¹⁰⁷I in the d5/2–g7/2 shell model with a surface delta force

¹⁰⁷I is modelled as three protons and four neutrons outside an inert ¹⁰⁰Sn core, in the finite basis of the orbits 1d5/2 and 0g7/2 at ε = 0 and 0.2 MeV. They interact only through the surface delta force −4πA δ(Ω₁₂), with all radial integrals set to 1 and A = 0.12 MeV for pairs of isospin 0 and 0.15 MeV for isospin 1. Bound the ground-state energy E, the lowest of 28,899 levels.

After allowing for any numerical error, bounds are rounded outwards (lower ones down, upper ones up). Gaps come from the printed numbers, and each set of other percentages is rounded to sum to 100%, counting any unlisted rest.

Diagonal elements of the interaction V, in MeV:
d5/2–d5/2, J = 0…5: −0.45, −0.20, −0.10, −0.11, −0.04, −0.17
d5/2–g7/2, J = 1…6: −0.62, −0.22, −0.15, −0.15, −0.06, −0.20 (T = 0) and 0, −0.03, 0, −0.08, 0, −0.21 (T = 1)
g7/2–g7/2, J = 0…7: −0.60, −0.25, −0.14, −0.12, −0.07, −0.11, −0.03, −0.20
Between J = 0 pairs in d5/2, g7/2, V ≈ [−0.45, −0.52; −0.52, −0.60].

Average over all determinants of protons (d5/2)³, neutrons (d5/2)⁴. Pair counts times means of the unrounded V, isospin 0 then 1, are 7·(−0.154) + 14·(−0.090) for d5/2–d5/2. With Σε = 0, this centroid gives E ≤ −2.33.

H is the sum over 21 pairs of V + (ε₁ + ε₂)/6, whose lowest eigenvalues, with their (J, T), are at least −1.013 (0, 1), −0.803 (1, 0), −0.246 (2, 1) and −0.208 (6, 1). So E ≥ 21·(−1.013) ≥ −21.28. By Sasaki's bound one pair state holds at most (7 − 1)/2 = 3 pairs, so filling the multiplets gives E ≥ 9·(−1.013) + 9·(−0.803) + 3·(−0.246) ≥ −17.09.

Minimizing ⟨H⟩ over two-body density matrices that obey necessary conditions gives a lower bound. Coupled to good angular momentum, the matrix has 43 entries, with ⟨T²⟩ ≥ 3/4. D, Q and G require ⟨O†O⟩ ≥ 0 for O = aa, a†a† and a†a, and T1 and T2 require ⟨O†O + OO†⟩ ≥ 0 for a†a†a† and a†a†a, in blocks labelled by the rank and isospin of O. Where a row's optimum clearly violates a block not yet imposed, one is named.
conditions | blocks, largest size | E ≥ | gap | violated eigenvalue | time
D | 14, 3 | −21.28 | 693% | G(1, 0): −1.3 | 10 ms
DQ | 28, 3 | −21.28 | 693% | G(1, 0): −1.3 | 20 ms
DG | 30, 4 | −5.67 | 40% | T2(1/2, 1/2): −0.087 | 30 ms
DQG | 44, 4 | −5.67 | 40% | T2(1/2, 1/2): −0.087 | 50 ms
+T1 | 63, 17 | −5.67 | 40% | T2(1/2, 1/2): −0.086 | 0.1 s
+T2 | 84, 49 | −5.35 | 26% | – | 0.4 s
From above, Hartree–Fock (0.1 s) gives −3.29 and diagonalization (28,899 states, 0.6 s) gives −4.72. So −5.35 ≤ E ≤ −4.72 MeV, with the lower bound from the +T2 row, whose own certificate isn't printed. Gaps to that upper bound are shares of 2.39 MeV, the trial state's gain below the centroid.

In the trial state, the DQG certificate's squares make up its gap of 0.95 MeV (G 83%, D 17%). Of its 16 G blocks, these matter most. Listed, from unrounded values, are the lowest eigenvalue at the DQ optimum, the MeV lost if the block is dropped, its squares' value in the trial state, and the main transitions in its leading square.
block | eigenvalue | loss | value | transitions
(1, 0) | −1.34 | 2.3 | 0.15 | 40% g7/2→d5/2, 27% g7/2→g7/2, 24% d5/2→g7/2
(5, 0) | −1.34 | 1.6 | 0.17 | 38% g7/2→d5/2, 28% g7/2→g7/2, 22% d5/2→g7/2
(3, 0) | −1.34 | 0.74 | 0.14 | 46% g7/2→g7/2, 30% d5/2→d5/2, 15% g7/2→d5/2
(1, 1) | −0.27 | 0.47 | 0.24 | 42% g7/2→d5/2, 25% g7/2→g7/2, 23% d5/2→g7/2
(2, 0) | −1.26 | 0.062 | 0.03 | 60% g7/2→d5/2, 40% d5/2→g7/2
(6, 0) | −1.26 | 0.051 | 0.03 | 59% g7/2→d5/2, 41% d5/2→g7/2
(4, 0) | −1.26 | 0.014 | 0.01 | 68% g7/2→d5/2, 32% d5/2→g7/2
(7, 0) | −1.18 | 0.0057 | 0.01 | 100% g7/2→g7/2

The orbits' occupations (uncertified), and the number of pairs in the fullest J = 0 isotriplet, with I the total spin:
optimum | d5/2 | g7/2 | pairs | ⟨I²⟩
DQ | 3.22 | 3.78 | 21.00 | −438.5
DQG | 3.77 | 3.23 | 3.28 | 0.0
+T1 | 3.77 | 3.23 | 3.28 | 0.0
+T2 | 4.04 | 2.96 | 2.59 | 0.5
Hartree–Fock | 4.00 | 3.00 | 0.81 | 50.5
diagonalization | 4.04 | 2.96 | 2.20 | 8.8
The +T2 optimum is still no state, as an odd number of nucleons has ⟨I²⟩ ≥ 3/4.

The lowest level of each of these spins, with the same H, has these two lower bounds and upper bound:
I | DQG | +T2 | E ≤
1/2 | −5.67 | −5.35 | −4.01
3/2 | −5.66 | −5.33 | −4.25
5/2 | −5.64 | −5.30 | −4.72
7/2 | −5.61 | −5.26 | −4.64
9/2 | −5.57 | −5.20 | −4.15
11/2 | −5.53 | −5.13 | −4.12
13/2 | −5.47 | −5.04 | −4.05
These figures can't order I = 1/2, 3/2, 7/2, 9/2, 11/2 or 13/2 against I = 5/2.